Lehmann's bounds on three ¹Σg⁺ levels of two electrons on three charges 3/2 (line, R = 2 bohr)

Two electrons move in the continuum around fixed point charges: X(1), X(2) and X(3) lie on a line in that order, with spacing R, where R = 2. In atomic units Ĥ = h₁ + h₂ + 1/r₁₂, with h = −∇²/2 − (3/2)/r_X(1) − (3/2)/r_X(2) − (3/2)/r_X(3). Energies omit the Coulomb energy among the centres, 2·(9/4)/2 + (9/4)/4 = 2.8125. The point group is D∞h, of whose rotations about the z axis only multiples of 45° are used to sort the states. In the sector ¹Σg⁺ (totally symmetric), the levels are E₀ ≤ E₁ ≤ …, with each multiplet counted once. Enclose the lowest few together.

Energy bounds are rounded outwards (lower ones and ρ down, upper ones up), and certified gaps are rounded up. Heights above E₀ and their percentages come from the printed bounds.

The states of h below −0.464 are counted by the eigenvalues above 1 of its Birman–Schwinger kernel. Expanding that in 1518 Sturmians, with a bound on the rest, shows that eigenvalue number 32 is at most 0.979, so there are only 31: 6×σg + 5×σu + 4×πu + 2×πg + 2×δg + δu + φu. Gaussian orbitals |i⟩ approximate those, and πg + πu + σg + σu more allow for correlation. Bounds on their residuals prove h ≥ Σ eᵢ|i⟩⟨i| − 0.464(1 − P), where P projects on all 37. These are the main ones used below, with their radius about the centre of charge, their mean inverse distance from each kind of centre (which shows where they sit) and their e:

orbital | √⟨r²⟩ | ⟨1/r_X(1)⟩ | ⟨1/r_X(2)⟩ | e
1σg | 1.31 | 0.59 | 1.34 | −2.6936
1σu | 2.10 | 0.91 | 0.55 | −2.2534
2σg | 2.10 | 0.86 | 0.84 | −1.9549
3σg | 3.0 | 0.37 | 0.48 | −1.1148
4σg | 4.3 | 0.34 | 0.37 | −0.8305
5σg | 5.4 | 0.23 | 0.26 | −0.6238

Without repulsion a configuration has its bare energy, the sum of its e. A state with an electron outside P is only known to lie above −2.6936 − 0.464 = −3.1576, a ceiling on every bound from these orbitals. Bazley's projection restores part of the repulsion: by Cauchy–Schwarz, 1/r₁₂ is at least the operator that is (Q r₁₂ Q)⁻¹ on a set Q of configurations and 0 elsewhere, so that replacement lowers every level.

Alone in Q, a configuration is lifted by 1/⟨r₁₂⟩, which is less than its true ⟨1/r₁₂⟩, while the others stay at their bare energies. The lowest few are:

sector | configuration | bare | ⟨r₁₂⟩ | bare + 1/⟨r₁₂⟩ | ⟨1/r₁₂⟩
¹Σg⁺ | (1σg)² | −2.6936 − 2.6936 = −5.3872 | 1.652 | −4.78 | 0.833
¹Σg⁺ | 1σg 2σg | −2.6936 − 1.9549 = −4.6485 | 2.119 | −4.18 | 0.766
¹Σg⁺ | (1σu)² | −2.2534 − 2.2534 = −4.5068 | 2.585 | −4.12 | 0.639
¹Σg⁺ | (2σg)² | −1.9549 − 1.9549 = −3.9098 | 2.590 | −3.52 | 0.622
¹Σg⁺ | 1σg 3σg | −2.6936 − 1.1148 = −3.8084 | 3.017 | −3.48 | 0.431
¹Σg⁺ | 1σg 4σg | −2.6936 − 0.8305 = −3.5241 | 4.164 | −3.28 | 0.332
¹Σg⁺ | 1σg 5σg | −2.6936 − 0.6238 = −3.3174 | 5.275 | −3.13 | 0.245

That projection supplies a ρ ≤ Eₙ. Take the lowest n Ritz functions ψ of K correlated Gaussians, with upper bounds λ and residuals r = (Ĥ − λ)ψ. If their matrix of (Ĥ − x)(Ĥ − ρ) has k negative eigenvalues, then at least k levels lie between x and ρ, so Eₙ₋ₖ > x. That is Lehmann's bound. Even with half its kinetic energy, h is certified to stay above −4.1. So with T the electrons' kinetic energy and any s > 0, Ĥ + c ≥ (T + s)/2 for c = 8.2 + s/2. Dividing the product by Ĥ + c gives a weighted bound, in which (ρ + c)μ takes the place of ‖r‖² when x is near λ, for a certified μ ≥ 2⟨r|(T + s)⁻¹|r⟩. For comparison, "one by one" estimates the gap from applying that to single functions from the top down, each taking as its ρ the better of the result for the level above and Bazley's bound on it.

¹Σg⁺ has 7·8/2 (σg⊗σg) + 6·7/2 (σu⊗σu) + 5·6/2 (πu⊗πu) + 3·4/2 (πg⊗πg) + 2·3/2 (δg⊗δg) + 1·2/2 (δu⊗δu) + 1·2/2 (φu⊗φu) = 75 configurations. With Q made from the lowest orbitals:

orbitals | size of Q | E₀ ≥ | E₁ ≥ | E₂ ≥ | E₃ ≥
1 | 1 | −4.7819 | −4.6485 | −4.5068 | −3.9098
2 | 2 | −4.7719 | −4.6485 | −4.0884 | −3.9098
3 | 4 | −4.7603 | −4.1750 | −3.8916 | −3.8084
5 | 5 | −4.7563 | −4.1739 | −3.8916 | −3.8084
8 | 9 | −4.7500 | −4.1712 | −3.8861 | −3.5241
12 | 15 | −4.7485 | −4.1639 | −3.8816 | −3.5241
18 | 29 | −4.7446 | −4.1576 | −3.8695 | −3.4627
31 | 54 | −4.7430 | −4.1537 | −3.8643 | −3.4620
35 | 62 | −4.7372 | −4.1497 | −3.8613 | −3.4609
37 | 75 | −4.7317 | −4.1390 | −3.8479 | −3.4576

Take n = 3, ρ = −3.458, s = 2 and c = 9.2. In brackets is each Ritz value's gap to its weighted lower bound, with both rounded outwards:

K | λ₀ | λ₁ | λ₂ | seconds
12 | −4.684 (0.256) | −4.086 (0.749) | −3.745 (0.745) | 0.7
24 | −4.703 (0.055) | −4.106 (0.099) | −3.773 (0.321) | 1.6
48 | −4.7080 (0.0087) | −4.110 (0.018) | −3.780 (0.057) | 3.8
96 | −4.70874 (0.00100) | −4.1114 (0.0021) | −3.7820 (0.0069) | 12
192 | −4.708814 (0.000090) | −4.11151 (0.00018) | −3.78218 (0.00058) | 44
384 | −4.7088203 (0.0000095) | −4.111517 (0.000019) | −3.782194 (0.000065) | 180

At K = 384, the certified gaps compare with the estimates from the matrix's diagonal alone:

level | ‖r‖²/(ρ − λ) | unweighted gap | μ(ρ + c)/(ρ − λ) | weighted gap | one by one
E₀ | 0.0433/1.2508203 ≈ 0.035 | 0.035 | 2.05×10⁻⁶·5.742/1.2508203 ≈ 9.4×10⁻⁶ | 0.0000095 | 1.7×10⁻⁵
E₁ | 0.0407/0.653517 ≈ 0.062 | 0.063 | 2.12×10⁻⁶·5.742/0.653517 ≈ 1.9×10⁻⁵ | 0.000019 | 3.5×10⁻⁵
E₂ | 0.0479/0.324194 ≈ 0.15 | 0.15 | 3.65×10⁻⁶·5.742/0.324194 ≈ 6.5×10⁻⁵ | 0.000065 | 6.5×10⁻⁵

level | leading configurations (uncertified) | best enclosure | height above E₀
E₀ | (1σg)² 84%, 1σg 2σg 9% | [−4.7088298, −4.7088203] | —
E₁ | (1σu)² 49%, 1σg 2σg 30% | [−4.111536, −4.111517] | [0.5972843, 0.5973128] (±0.0024%)
E₂ | 1σg 2σg 53%, (1σu)² 31% | [−3.782259, −3.782194] | [0.9265613, 0.9266358] (±0.0040%)